A dilute two-dimensional Bose gas with a hard core and four repulsive steps

Spinless bosons fill the plane, with ħ = mass = 1 and a pair potential v(r) that is infinite for r < 0.3, 100 up to r = 0.4, 25 up to r = 0.6, 9 up to r = 0.8, 4 up to r = 1 and 0 beyond. We bound the ground-state energy per particle, e, in the thermodynamic limit, at the densities n = 0.0002, n = 0.000001, n = 2×10⁻²² and n = 10⁻⁵⁰.

Bounds on e are rounded outwards (lower ones down, upper ones up), and the gaps between them come from the printed numbers. Each k² is rounded down.

Solve ∇²f = vf outwards, with I₀(κr) and K₀(κr), κ = √v: κ = 10 gives f′/f = 11.83 at r = 0.4, κ = 5 gives f′/f = 4.746 at r = 0.6, κ = 3 gives f′/f = 2.924 at r = 0.8 and κ = 2 gives f′/f = 2.037 at r = 1. Matching ln(r/a) gives the scattering length a = exp(−1/2.037) = 0.6121. Energies marked * are in units of the dilute limit, 2πn/|ln na²|.

Dyson's lemma. If −∇²f + vf = k²f has f > 0 and f′ ≥ 0 up to R, then integrating along rays in the other particles' Voronoi cells gives H ≥ k²X/2, where X counts the particles with a neighbour within R. The others form a packing, so their share is at most 2/(√3 nR²) (Thue), and e ≥ k²(1 − share)/2.

From above, take such an f with f′(b) just above 0, scaled to 1 from b on. Its product over pairs has e = (n/2)∫g(v − ½∇²ln f) (Jackson–Feenberg). The bracket is nonnegative, and as f ≤ 1 the pair distribution obeys g ≤ f²/(1 − h)², with h = n∫(1 − f²). So e ≤ e₂/(1 − h)², where e₂ = (n/2)∫(f′² + vf²).

Quantity | n = 0.0002 | n = 0.000001 | n = 2×10⁻²² | n = 10⁻⁵⁰
na² | 0.0000749 | 3.75×10⁻⁷ | 7.49×10⁻²³ | 3.75×10⁻⁵¹
R | 110 | 1500 | 1.1×10¹¹ | 1.5×10²⁵
k² | 0.0000369 | 1.25×10⁻⁷ | 6.56×10⁻²⁴ | 1.54×10⁻⁵²
packed share | 0.477 | 0.513 | 0.477 | 0.513
e* ≥ | 0.0729 | 0.0716 | 0.0695 | 0.0692
b | 30 | 400 | 3×10¹⁰ | 4×10²⁴
h | 0.0757 | 0.0400 | 0.0116 | 0.00443
e₂* | 1.2898 | 1.1826 | 1.0452 | 1.0204
e* ≤ | 1.5098 | 1.2833 | 1.0699 | 1.0296

Cells (Lieb–Yngvason). In Neumann cells of side ℓ, keep a share η of the kinetic energy, with gap Δ = ηπ²/(2ℓ²), and turn the rest into UX, with U = (1 − η)k²/2. In the constant state |0⟩ of p particles, let q be the chance that a pair is within R, and q₀ ≤ 1 its value without walls. Then ⟨X⟩ ≥ x = p(q/q₀)(1 − (1 − q₀)^(p−1)), and counting pairs gives ⟨X²⟩/⟨X⟩ ≤ w = min(p, p(p − 1)q[2 + (p − 2)(4q₀ + (p − 3)q)]/x). Since X ≥ X|0⟩⟨0|X/⟨X⟩, the cell's energy Eₚ is at least the smaller root of E² − (Δ + Uw)E + ΔUx, and E₁ = 0. If Eₚ ≥ μp − c up to a p at which Eₚ ≥ μp, superadditivity extends that to all p, and e ≥ μ − c/(nℓ²). The tables show a few p, and their x, w and Eₚ* use unrounded inputs.

n = 0.0002: ℓ = 99, R = 33, k² = 0.000559 and η = 0.65 give Δ* = 2.47, U* = 0.739 and q = 0.2565. Take μ* = 0.2162.
p | 2 | 3 | 5
x | 0.5129 | 1.270 | 3.014
w | 2.000 | 3.000 | 5.000
Eₚ* | 0.2537 | 0.5627 | 1.084
Eₚ* − μ*p | −0.1787 | −0.0859 | 0.003
The worst of all p ≤ 5 is p = 1, so e* ≥ 0.2162 − 0.2162/1.9602, which certifies 0.105.

n = 0.000001: ℓ = 1500, R = 450, k² = 0.00000168 and η = 0.61 give Δ* = 3.15, U* = 0.772 and q = 0.2148. Take μ* = 0.2348.
p | 2 | 4 | 6
x | 0.4296 | 1.917 | 3.693
w | 2.000 | 4.000 | 6.000
Eₚ* | 0.2342 | 0.8682 | 1.409
Eₚ* − μ*p | −0.2354 | −0.071 | 0.0002
The worst of all p ≤ 6 is p = 2, so e* ≥ 0.2348 − 0.2354/2.25, which certifies 0.130.

n = 2×10⁻²²: ℓ = 10¹¹, R = 3.3×10¹⁰, k² = 7.66×10⁻²³ and η = 0.31 give Δ* = 6.20, U* = 1.07 and q = 0.2522. Take μ* = 0.4257.
p | 2 | 4 | 6
x | 0.5044 | 2.109 | 3.878
w | 2.000 | 4.000 | 6.000
Eₚ* | 0.4231 | 1.572 | 2.559
Eₚ* − μ*p | −0.4283 | −0.1308 | 0.0048
The worst of all p ≤ 6 is p = 2, so e* ≥ 0.4257 − 0.4283/2, which certifies 0.211.

n = 10⁻⁵⁰: ℓ = 1.6×10²⁵, R = 4.1×10²⁴, k² = 2.1×10⁻⁵¹ and η = 0.33 give Δ* = 11.8, U* = 1.30 and q = 0.1636. Take μ* = 0.5507.
p | 2 | 6 | 9
x | 0.3272 | 3.259 | 6.012
w | 2.000 | 6.000 | 9.000
Eₚ* | 0.3572 | 3.010 | 4.971
Eₚ* − μ*p | −0.7442 | −0.2942 | 0.0147
The worst of all p ≤ 9 is p = 2, so e* ≥ 0.5507 − 0.7442/2.56, which certifies 0.259.

Result | n = 0.0002 | n = 0.000001 | n = 2×10⁻²² | n = 10⁻⁵⁰
e* ≥, cells reoptimized for Temple's Ux(Δ − Uw)/(Δ − Ux) | 0.0811 | 0.0876 | 0.183 | 0.236
best gap/upper bound | 93% | 90% | 80% | 75%